Four-photon Rabi model with a Kerr term: bounds on ⟨σz⟩

A doublet (σz = ±1, σ₊ = σ₋† = |↑⟩⟨↓|) couples to an untruncated oscillator a. In units of a's quantum,
H = a†a + σz + 0.2a†²a² + 0.02(a⁴ + a†⁴)(σ₊ + σ₋).
Enclose ⟨σz⟩ in the lowest of the states that H connects to |1,↓⟩ (one quantum).

Bounds are rounded outwards (lower ones down, upper ones up), and pivots are rounded down. Widths come from the printed numbers.

a⁴σ₊ annihilates |1,↓⟩, and a†⁴σ₊ and a†⁴σ₋ alternately generate |1,↓⟩, |5,↑⟩, |9,↓⟩, |13,↑⟩, |17,↓⟩, …. In this chain d(n) = ⟨n|H|n⟩ and β(n) = ⟨n−1|H|n⟩², counting sites from 0.
|8j+1,↓⟩: d(2j) = (8j+1) − 1 + 0.2(8j+1)(8j) = 12.8j² + 9.6j, β(2j) = 0.0004(8j+1)(8j)(8j−1)(8j−2).
|8j+5,↑⟩: d(2j+1) = (8j+5) + 1 + 0.2(8j+5)(8j+4) = 12.8j² + 22.4j + 10, β(2j+1) = 0.0004(8j+5)(8j+4)(8j+3)(8j+2).
Thus d = 0, 10, 22.4, 45.2, 70.4, 106, 144, 192.4, … and β = 0, 0.048, 1.2096, 6.864, 22.848, 57.456, 121.44, 228.0096, ….

The lowest state is a trial state for H + εσz, whose lowest level therefore obeys E(ε) ≤ E(0) + ε⟨σz⟩. So E(0) is needed from above, and E(±ε) from below. The state ψ = (50, −1) has Σψ² = 2501 and Σdψ² = 10 = 10, and the links subtract 2(50√0.048) ≥ 21.9, so ⟨H⟩ ≤ (10 − 21.9)/2501 ≤ −0.0047. Its own value of σz, (−2500 + 1)/2501 ≈ −0.999, is no bound.

For ε = 0.05, d(2j) = 12.8j² + 9.6j − 0.05 and d(2j+1) = 12.8j² + 22.4j + 10.05. For any weight q > 0, a link can lower the energy by at most qψ(n)² + (β/q)ψ(n−1)², by a completed square. So H ≥ diag R, with R(n) = d(n) − q(n) − β(n+1)/q(n+1) and q(0) = 0. The weights q(2j) = 0.16(8j+1)(8j) and q(2j+1) = 0.16(8j+5)(8j+4) give
R(2j) = 12.8j² + 9.6j − 0.05 − 0.16(8j+1)(8j) − 0.0025(8j+3)(8j+2) = 2.4j² + 8.22j − 0.065,
R(2j+1) = 12.8j² + 22.4j + 10.05 − 0.16(8j+5)(8j+4) − 0.0025(8j+7)(8j+6) = 2.4j² + 10.62j + 6.745.
Beyond site 3, R(n) ≥ R(4) = 25.975 ≥ x = −0.0549, so there the pivots of H − x, eliminated inwards by p(n) = d(n) − x − β(n+1)/p(n+1), are at least q(n). From q(4) = 43.52, rounding down:
p(3): 45.3049 − 22.848/43.52 → 44.7799
p(2): 22.4049 − 6.864/44.7799 → 22.2516
p(1): 10.1049 − 1.2096/22.2516 → 10.0505
p(0): 0.0049 − 0.048/10.0505 → 0.0001
All are positive, so E(0.05) ≥ −0.0549.

For ε = −0.05, d(2j) = 12.8j² + 9.6j + 0.05 and d(2j+1) = 12.8j² + 22.4j + 9.95. The same q gives R(2j) = 2.4j² + 8.22j + 0.035 and R(2j+1) = 2.4j² + 10.62j + 6.645. Beyond site 3, R(n) ≥ R(4) = 26.075 ≥ x = 0.045, and from q(4) = 43.52:
p(3): 45.105 − 22.848/43.52 → 44.58
p(2): 22.405 − 6.864/44.58 → 22.251
p(1): 9.905 − 1.2096/22.251 → 9.8506
p(0): 0.005 − 0.048/9.8506 → 0.0001
So E(−0.05) ≥ 0.045.

Hence ⟨σz⟩ ≥ (−0.0549 + 0.0047)/0.05 = −1.004 (which is trivial) and ⟨σz⟩ ≤ (−0.0047 − 0.045)/0.05 = −0.994. With more digits in the energies:
last site kept | ε | lower | upper | width/range of σz
1 | ±0.1 | −0.9996 | −0.9984 | 6.0e-4
1 | ±0.01 | −1.005 | −0.993 | 0.0060
1 | ±0.001 | −1.05 | −0.94 | 0.055
3 | ±0.1 | −0.999050 | −0.999011 | 2.0e-5
3 | ±0.01 | −0.9990331 | −0.9990287 | 2.2e-6
3 | ±0.001 | −0.9990333 | −0.9990285 | 2.4e-6
5 | ±0.1 | −0.999050 | −0.999011 | 2.0e-5
5 | ±0.01 | −0.9990329 | −0.9990289 | 2.0e-6
5 | ±0.001 | −0.99903120 | −0.99903060 | 3.0e-7

The curvature −E″(0) ≈ 3.9e-4 adds about 3.9e-4|ε| to the width at small ε, while errors in the energies are divided by |ε|. From the row with last site 5 and ε = ±0.001, −0.99903120 ≤ ⟨σz⟩ ≤ −0.99903060.